Free energy of the spin-½ XXZ model on the square lattice with axial second neighbours at T = 8

The infinite square lattice with axial second neighbours has a site at each integer (x,y). Bonds join sites that differ by (1,0), (0,1) or (2,0). Each site has Pauli matrices X, Y, Z, and H is the sum of XᵢXⱼ + YᵢYⱼ − 2 ZᵢZⱼ over bonds. Bound f = −T ln tr e^(−H/T) per site.

Bounds are rounded outwards (lower ones down, upper ones up). Gaps and their scale Δ come from the printed numbers, and Δ is rounded up.

Cover the lattice with copies of a tile of N sites. The product of their Gibbs states gives Nf ≤ −T ln tr e^(−H_tile/T) + ⟨cut bonds⟩ (Gibbs–Bogoliubov). For a lower bound, put bonds related by H's symmetries in one class, and divide each coupling in the tile by the share of its class that the tiles keep. H is then the mean of that tiling's symmetric images, and as f is concave in H, Nf is at least the scaled tile's free energy.

The tile 1 = (0,0), 2 = (0,1), repeated by (1,0) and (0,2), has these levels, with Sᶻ = ΣZᵢ/2.
Sᶻ = 0: on ↑↓, ↓↑, [2, 2; 2, 2] gives 0, 4
Sᶻ = ±1: −2
The trace is 2e^(1/4) + 1 + e^(−1/2) ≈ 4.1746, and the cut bonds average zero, so f ≤ −5.7160. It lacks a class of bond, and so gives no lower bound.

The tile 1 = (−1,0), 2 = (0,0), 3 = (1,0), repeated by (3,0) and (0,1), has these levels.
Sᶻ = ±1/2: on ↑↑↓, ↑↓↑, ↓↑↑, [2, 2, 2; 2, 2, 2; 2, 2, 2] gives 0 (×2), 6
Sᶻ = ±3/2: −6
The trace is 2e^(3/4) + 4 + 2e^(−3/4) ≈ 9.179, so f ≤ −5.9117.

The tile 1 = (−2,0), 2 = (−1,0), 3 = (0,0), 4 = (1,0), repeated by (4,0) and (0,1), has these levels.
Sᶻ = 0: on ↑↑↓↓, ↑↓↑↓, ↑↓↓↑, ↓↑↑↓, ↓↑↓↑, ↓↓↑↑, [2, 2, 2, 2, 0, 0; 2, 2, 2, 2, 0, 0; 2, 2, 6, 0, 2, 2; 2, 2, 0, 6, 2, 2; 0, 0, 2, 2, 2, 2; 0, 0, 2, 2, 2, 2] gives 5 − √33, 0 (×2), 4, 6, 5 + √33
Sᶻ = ±1: on ↑↑↑↓, ↑↑↓↑, ↑↓↑↑, ↓↑↑↑, [−2, 2, 2, 0; 2, 2, 2, 2; 2, 2, 2, 2; 0, 2, 2, −2] gives −4, −2, 0, 6
Sᶻ = ±2: −10
The trace is 2e^(5/4) + 2e^(1/2) + 2e^(1/4) + e^(0.09) + 4 + … ≈ 20.228, so f ≤ −6.0141.

The tile 1 = (−2,0), 2 = (−1,0), 3 = (0,0), 4 = (1,0), 5 = (2,0), repeated by (5,0) and (0,1), has these levels.
Sᶻ = ±1/2: −3.533, −3.399, −0.833, −0.400, 0, 3.225, 6.163, 6.311, 7.636, 12.830
Sᶻ = ±3/2: on ↑↑↑↑↓, ↑↑↑↓↑, ↑↑↓↑↑, ↑↓↑↑↑, ↓↑↑↑↑, [−6, 2, 2, 0, 0; 2, −2, 2, 2, 0; 2, 2, 2, 2, 2; 0, 2, 2, −2, 2; 0, 0, 2, 2, −6] gives −5 − √5, −1 − √37, −5 + √5, −2, −1 + √37
Sᶻ = ±5/2: −14
With them unrounded, the trace is 2e^(7/4) + 2e^(0.90) + 2e^(0.89) + 2e^(0.44) + 2e^(0.42) + … ≈ 44.585, so f ≤ −6.0758.

These are the bounds from the most compact tiles found, with times that leave out that search.
N | bonds kept | f ≥ | f ≤ | time
2 | 1 of 6 | – | −5.7160 | <0.01 s
3 | 3 of 9 | – | −5.9117 | <0.01 s
4 | 5 of 12 | – | −6.0141 | <0.01 s
5 | 7 of 15 | – | −6.0758 | <0.01 s
6 | 9 of 18 | −7.7630 | −6.0946 | 0.01 s
7 | 11 of 21 | −7.6767 | −6.1272 | 0.02 s
8 | 14 of 24 | −7.5374 | −6.2040 | 0.03 s
9 | 16 of 27 | −7.5248 | −6.2175 | 0.05 s
10 | 19 of 30 | −7.4316 | −6.2709 | 0.2 s
11 | 21 of 33 | −7.4401 | −6.2760 | 0.5 s
12 | 24 of 36 | −7.3680 | −6.3160 | 2 s

Now order the sites by y, then x. Give each a shield, a few earlier sites, and let h be its bonds to earlier sites. By strong subadditivity, f is at least the mean over sites of ⟨h⟩ − T[S(site and shield) − S(shield)]. Each term alone is at least −T ln λmax(R), where R is e^(−h/T) traced over the site.
(0,0) has the earlier neighbours (−1,0), (−2,0), (0,−1), and R has eigenvalues 2.087 (×4), 2.252 (×2), 2.654 (×2). Its shield then grows by (2,−1), (1,−1), (3,−1).
So −8 ln(2.654) gives f ≥ −7.81. The Markov entropy decomposition instead minimizes that mean over density matrices that agree wherever their images under H's symmetries overlap, with shields grown to k sites. Its gap to the best tiling's f ≤ −6.3160 is given relative to Δ = 1.42, the most that the best lower bound lets f lie below −T ln 2.
k | unknown averages | f ≥ | gap/Δ | time
3 | 21 | −7.3546 | 73% | 0.08 s
4 | 67 | −7.2306 | 64% | 0.1 s
5 | 161 | −7.0267 | 50% | 0.5 s
6 | 829 | −6.9560 | 45% | 12 s

These are some uncertified averages in the density matrices that attain those bounds, with a dash where none of them holds the sites.
average | k = 3 | k = 4 | k = 6
⟨XX⟩ on (0,0), (1,0) | −0.025 | −0.032 | −0.032
⟨ZZ⟩ on (0,0), (1,0) | 0.614 | 0.585 | 0.551
⟨XX⟩ on (0,0), (0,1) | −0.037 | −0.047 | −0.062
⟨ZZ⟩ on (0,0), (0,1) | 0.614 | 0.555 | 0.482
⟨XX⟩ on (0,0), (2,0) | −0.065 | −0.034 | −0.037
⟨ZZ⟩ on (0,0), (2,0) | 0.492 | 0.517 | 0.545
⟨ZZ⟩ on (0,0), (2,−1) | 0.633 | 0.515 | 0.532
⟨ZZ⟩ on (−1,0), (0,−1) | 0.953 | 0.897 | 0.459
⟨ZZ⟩ on (−1,0), (2,−1) | – | 0.598 | 0.546

With translations as the only lattice symmetry, k = 5 gives −7.0311. For comparison, the high-temperature series −T ln 2 − 9T⁻¹ − (9/2)T⁻³ is no bound. It is set beside the bounds on f here.
T | k = 5 ≥ | tiles ≤ | series
32 | −22.469 | −22.368 | −22.462
16 | −11.703 | −11.466 | −11.654
8 | −7.027 | −6.316 | −6.679
4 | −6.035 | −4.427 | −5.093
2 | −6.001 | −4.120 | −6.449